Effective mass along ∇x from the ground state's density, in a simple cubic lattice with space group P4̄3n

In the infinite continuum, H = −∇² + (∇²√ρ)/√ρ has ground state √ρ, where

ρ = 1 − 0.08 C₁ − 0.06 C₂ + 0.25 C₃
C₁ = cos(x + y) + cos(x − y) + cyclic
C₂ = cos 2x cos y − cos 2x cos z + cyclic
C₃ = sin 2x sin y sin z + cyclic

For small k along ∇x the lowest band is φ|k|². Bound φ = m/m*, which is also a mean-field condensate's superfluid fraction at this density. “+ cyclic” adds the two images, under x → y → z → x, of all the terms before it in its sum.

Bounds are rounded outwards (lower ones down, upper ones up). Percentages come from the printed numbers.

For periodic u, the state √ρ exp(iκ(x + u)) has energy κ²J, where J = ⟨ρ|∇(x + u)|²⟩ is a mean over the cell. The best u is exact to order κ², so φ = min J. Subdividing the cell proves 0.36 ≤ ρ ≤ 1.41, so φ ≥ 0.36. By Cauchy–Schwarz, any conserved current also gives a lower bound. A uniform one gives φ ≥ 1/⟨1/ρ⟩ ≥ 0.93, and straight streamlines (Leggett) the mean of each line's harmonic mean, φ ≥ 0.95. At fixed x, ρ averages to 1, so no u(x) improves on φ ≤ 1.

Any u has a residual r = ∇·ρ∇(x + u), and correcting it would lower J by exactly ⟨r (−∇·ρ∇)⁻¹ r⟩. Replacing ρ there by its extremes puts the minimum between J − R/0.36 and J − R/1.41, where R = ⟨r (−∇²)⁻¹ r⟩. These 19 waves are needed, with −∇²f = tf:

wave | t | mean square
f₁ = sin x cos y + sin x cos z | 2 | 1/2
f₂ = sin 2x cos y − sin 2x cos z | 5 | 1/2
f₃ = sin x cos 2y − sin x cos 2z | 5 | 1/2
f₄ = cos 2x sin y sin z | 6 | 1/8
f₅ = cos x sin 2y sin z + cos x sin y sin 2z | 6 | 1/4
f₆ = sin y sin z | 2 | 1/4
f₇ = sin 2x | 4 | 1/2
f₈ = sin 2x cos y cos z | 6 | 1/8
f₉ = sin x cos 2y cos z + sin x cos y cos 2z | 6 | 1/4
f₁₀ = sin 2x cos 2y + sin 2x cos 2z | 8 | 1/2
f₁₁ = sin 2y sin 2z | 8 | 1/4
f₁₂ = sin 2x cos 2y cos z − sin 2x cos y cos 2z | 9 | 1/4
f₁₃ = sin 3y sin z + sin y sin 3z | 10 | 1/2
f₁₄ = sin x cos 3y cos z − sin x cos y cos 3z | 11 | 1/4
f₁₅ = cos 2x sin 2y sin 2z | 12 | 1/8
f₁₆ = sin 3x cos 2y − sin 3x cos 2z | 13 | 1/2
f₁₇ = sin 2x cos 3y − sin 2x cos 3z | 13 | 1/2
f₁₈ = cos 3x sin 2y sin z + cos 3x sin y sin 2z | 14 | 1/4
f₁₉ = cos 2x sin 3y sin z + cos 2x sin y sin 3z | 14 | 1/4

∇x·∇C₁ = −2 f₁, ∇x·∇C₂ = −2 f₂ + f₃ and ∇x·∇C₃ = 2 f₄ + f₅. So u = 0 has r = 0.16 f₁ + 0.12 f₂ − 0.06 f₃ + 0.5 f₄ + 0.25 f₅ and R = 0.16²×(1/2)/2 + 0.12²×(1/2)/5 + 0.06²×(1/2)/5 + 0.5²×(1/8)/6 + 0.25²×(1/4)/6 ≈ 0.01601, giving 0.955 ≤ φ ≤ 0.989. Next vary u in f₁.

−∇·(C₁∇f₁) = f₁ + 2 f₇ + 6 f₈ + 3 f₉ + 2 f₁₀
−∇·(C₂∇f₁) = −(1/4) f₂ + (1/4) f₃ − (3/2) f₁₂ + 2 f₁₄ + (5/4) f₁₆ − (5/4) f₁₇
−∇·(C₃∇f₁) = −(1/2) f₄ + (1/4) f₅ − (1/2) f₆ + f₁₁ + (3/4) f₁₃ − 2 f₁₅ − (5/4) f₁₈ − (5/4) f₁₉

With coefficient c₁, J = 1 − 0.16 c₁ + 0.96 c₁². Near its minimum, u = 0.083 f₁ has J ≈ 0.9933 and
r = 0.00064 f₁ + 0.118755 f₂ − 0.058755 f₃ + 0.510375 f₄ + 0.2448125 f₅ + 0.010375 f₆ + 0.01328 f₇ + 0.03984 f₈ + 0.01992 f₉ + 0.01328 f₁₀ − 0.02075 f₁₁ − 0.00747 f₁₂ − 0.0155625 f₁₃ + 0.00996 f₁₄ + 0.0415 f₁₅ + 0.006225 f₁₆ − 0.006225 f₁₇ + 0.0259375 f₁₈ + 0.0259375 f₁₉.
Then R ≈ 0.00985 (its largest parts being 55% from f₄, 25% from f₅ and 14% from f₂), so 0.965 ≤ φ ≤ 0.987. The best u has the symmetry of ∇x·∇ρ, and all such waves up to a cutoff give:

symmetrized waves in u | J ≤ | φ ≥ | φ ≤ | width/(1 − φ) | time
10 with t ≤ 6 | 0.98321 | 0.98201 | 0.98290 | 5.1% | 1 ms
24 with t ≤ 13 | 0.98304 | 0.98219 | 0.98282 | 3.6% | 1 ms
53 with t ≤ 21 | 0.982738 | 0.982604 | 0.982704 | 0.58% | 1 ms
117 with t ≤ 37 | 0.9826817 | 0.9826713 | 0.9826790 | 0.044% | 5 ms
259 with t ≤ 62 | 0.98267728 | 0.98267681 | 0.98267716 | 0.0020% | 6 ms

So 1.01762821 ≤ m*/m ≤ 1.01762858. Second order in ρ − 1 gives 1 − 0.01601, which is provably too high, by about 7.6% of 1 − φ.

Changing the modulation gives:

ρ | second order | certified φ
1 − 0.04 C₁ − 0.03 C₂ + 0.125 C₃ | 0.9960 | [0.9958, 0.9959]
1 + 0.04 C₁ + 0.03 C₂ − 0.125 C₃ | 0.9960 | [0.9960, 0.9961]
1 − 0.06 C₂ + 0.25 C₃ | 0.9904 | [0.9902, 0.9903]
1 − 0.08 C₁ + 0.25 C₃ | 0.9858 | [0.9843, 0.9844]
1 − 0.08 C₁ − 0.06 C₂ | 0.9918 | [0.9915, 0.9916]